Effective mass along ∇x from the ground state's density, in a tetragonal lattice with space group P422

In the infinite continuum, H = −∇² + (∇²√ρ)/√ρ has ground state √ρ, where

ρ = 1 + 0.2 C₁ − 0.15 C₂ − 0.5 C₃
C₁ = cos x + cos y
C₂ = cos z
C₃ = sin 2x sin y sin z − sin x sin 2y sin z

The coordinates are the phases of the reciprocal basis vectors, in which ∇² = ∂x² + ∂y² + 1.5∂z². For small k along ∇x the lowest band is φ|k|². Bound φ = m/m*, which is also a mean-field condensate's superfluid fraction at this density.

Bounds and percentage ranges are rounded outwards (lower limits down, upper ones up). Percentages come from the printed numbers.

For periodic u, the state √ρ exp(iκ(x + u)) has energy κ²J, where J = ⟨ρ|∇(x + u)|²⟩ is a mean over the cell. The best u is exact to order κ², so φ = min J. Subdividing the cell proves 0.19 ≤ ρ ≤ 1.81, so φ ≥ 0.19. By Cauchy–Schwarz, any conserved current also gives a lower bound. A uniform one gives φ ≥ 1/⟨1/ρ⟩ ≥ 0.86, and straight streamlines (Leggett) the mean of each line's harmonic mean, φ ≥ 0.90. At fixed x, ρ averages to 1 + 0.2 cos x, so the best u(x) gives the harmonic mean of that, φ ≤ 0.980.

Any u has a residual r = ∇·ρ∇(x + u), and correcting it would lower J by exactly ⟨r (−∇·ρ∇)⁻¹ r⟩. Replacing ρ there by its extremes puts the minimum between J − R/0.19 and J − R/1.81, where R = ⟨r (−∇²)⁻¹ r⟩. These 27 waves are needed, with −∇²f = tf:

wave | t | mean square
f₁ = sin x | 1 | 1/2
f₂ = cos 2x sin y sin z | 6.5 | 1/8
f₃ = cos x sin 2y sin z | 6.5 | 1/8
f₄ = sin x cos y | 2 | 1/4
f₅ = sin x cos z | 2.5 | 1/4
f₆ = cos x sin y sin z | 3.5 | 1/8
f₇ = sin 2x | 4 | 1/2
f₈ = sin 2y sin z | 5.5 | 1/4
f₉ = sin x cos y cos 2z | 8 | 1/8
f₁₀ = cos 2x sin 2y sin z | 9.5 | 1/8
f₁₁ = sin 3x cos y | 10 | 1/4
f₁₂ = sin 2x cos 2z | 10 | 1/4
f₁₃ = sin x cos 3y | 10 | 1/4
f₁₄ = cos 2x sin y sin 2z | 11 | 1/8
f₁₅ = cos x sin 2y sin 2z | 11 | 1/8
f₁₆ = cos 3x sin y sin z | 11.5 | 1/8
f₁₇ = cos x sin 3y sin z | 11.5 | 1/8
f₁₈ = sin 4x | 16 | 1/2
f₁₉ = sin 3x cos y cos 2z | 16 | 1/8
f₂₀ = sin x cos 3y cos 2z | 16 | 1/8
f₂₁ = sin 3x cos 3y | 18 | 1/4
f₂₂ = sin 4x cos 2y | 20 | 1/4
f₂₃ = sin 2x cos 4y | 20 | 1/4
f₂₄ = sin 4x cos 2z | 22 | 1/4
f₂₅ = sin 3x cos 3y cos 2z | 24 | 1/8
f₂₆ = sin 4x cos 2y cos 2z | 26 | 1/8
f₂₇ = sin 2x cos 4y cos 2z | 26 | 1/8

∇x·∇C₁ = −f₁, ∇x·∇C₂ = 0 and ∇x·∇C₃ = 2 f₂ − f₃. So u = 0 has r = −0.2 f₁ − f₂ + 0.5 f₃ and R = 0.2²×(1/2)/1 + 1²×(1/8)/6.5 + 0.5²×(1/8)/6.5 ≈ 0.04404, giving 0.768 ≤ φ ≤ 0.976, which gains nothing from below. Next vary u in f₁, f₂ and f₃.

−∇·(C₁∇f₁) = f₄ + f₇
−∇·(C₂∇f₁) = f₅
−∇·(C₃∇f₁) = −(1/2) f₆ + f₁₀ − (3/2) f₁₆
−∇·(C₁∇f₂) = (9/4) f₆ + (15/4) f₁₀ + (17/4) f₁₆
−∇·(C₂∇f₂) = 4 f₁₄
−∇·(C₃∇f₂) = (1/8) f₄ − (1/2) f₉ − (5/8) f₁₁ − (5/8) f₁₃ + f₁₈ + f₁₉ + f₂₀ + (9/8) f₂₁ − (5/4) f₂₂ − (11/8) f₂₄ − (3/2) f₂₅ + (13/8) f₂₆
−∇·(C₁∇f₃) = (9/4) f₆ + (11/4) f₈ + (15/4) f₁₀ + (17/4) f₁₇
−∇·(C₂∇f₃) = 4 f₁₅
−∇·(C₃∇f₃) = (1/8) f₄ − (1/4) f₇ − (1/2) f₉ + (5/8) f₁₁ + (5/8) f₁₂ − (5/8) f₁₃ − f₁₉ + f₂₀ − (9/8) f₂₁ + (5/4) f₂₃ + (3/2) f₂₅ − (13/8) f₂₇

With coefficients c₁, c₂ and c₃, J = 1 + 0.2 c₁ + 0.25 c₂ − 0.125 c₃ + 0.5 c₁² + 0.8125 c₂² + 0.8125 c₃². Near its minimum, u = −0.2 f₁ − 0.15 f₂ + 0.08 f₃ has J ≈ 0.9560 and
r = −0.025 f₂ − 0.02 f₃ + 0.035625 f₄ − 0.03 f₅ + 0.0815 f₆ + 0.03 f₇ − 0.044 f₈ + 0.0175 f₉ − 0.0475 f₁₀ + 0.071875 f₁₁ + 0.025 f₁₂ + 0.021875 f₁₃ − 0.09 f₁₄ + 0.048 f₁₅ + 0.2775 f₁₆ − 0.068 f₁₇ − 0.075 f₁₈ − 0.115 f₁₉ − 0.035 f₂₀ − 0.129375 f₂₁ + 0.09375 f₂₂ + 0.05 f₂₃ + 0.103125 f₂₄ + 0.1725 f₂₅ − 0.121875 f₂₆ − 0.065 f₂₇.
Then R ≈ 0.00293 (its largest parts being 29% from f₁₆, 8.1% from f₆ and 7.9% from f₂₁), so 0.940 ≤ φ ≤ 0.955. The best u has the symmetry of ∇x·∇ρ, and all such waves up to a cutoff give:

symmetrized waves in u | J ≤ | φ ≥ | φ ≤ | width/(1 − φ) | time
15 with t ≤ 6.5 | 0.956 | 0.942 | 0.954 | 25% | 5 ms
33 with t ≤ 11 | 0.9549 | 0.9441 | 0.9538 | 20% | 1 ms
75 with t ≤ 19 | 0.9534 | 0.9495 | 0.9530 | 7.4% | 9 ms
167 with t ≤ 33.5 | 0.95252 | 0.95197 | 0.95246 | 1.0% | 3 ms
368 with t ≤ 57.5 | 0.952394 | 0.952298 | 0.952384 | 0.18% | 29 ms

So 1.049996 ≤ m*/m ≤ 1.050092. The table's percentages take 1 − φ as 0.047616. Second order in ρ − 1 gives 1 − 0.04404, which is provably too high, by 7.5% to 7.7% of 1 − φ. Along ∇z, φ lies in [0.9725, 0.9726], so that direction is lighter.

Changing the modulation gives:

ρ | second order | certified φ
1 + 0.1 C₁ − 0.075 C₂ − 0.25 C₃ | 0.9890 | [0.9887, 0.9888]
1 − 0.15 C₂ − 0.5 C₃ | 0.9760 | [0.9742, 0.9744]
1 + 0.2 C₁ − 0.5 C₃ | 0.9560 | [0.9526, 0.9527]
1 + 0.2 C₁ − 0.15 C₂ | 0.9800 | [0.9794, 0.9795]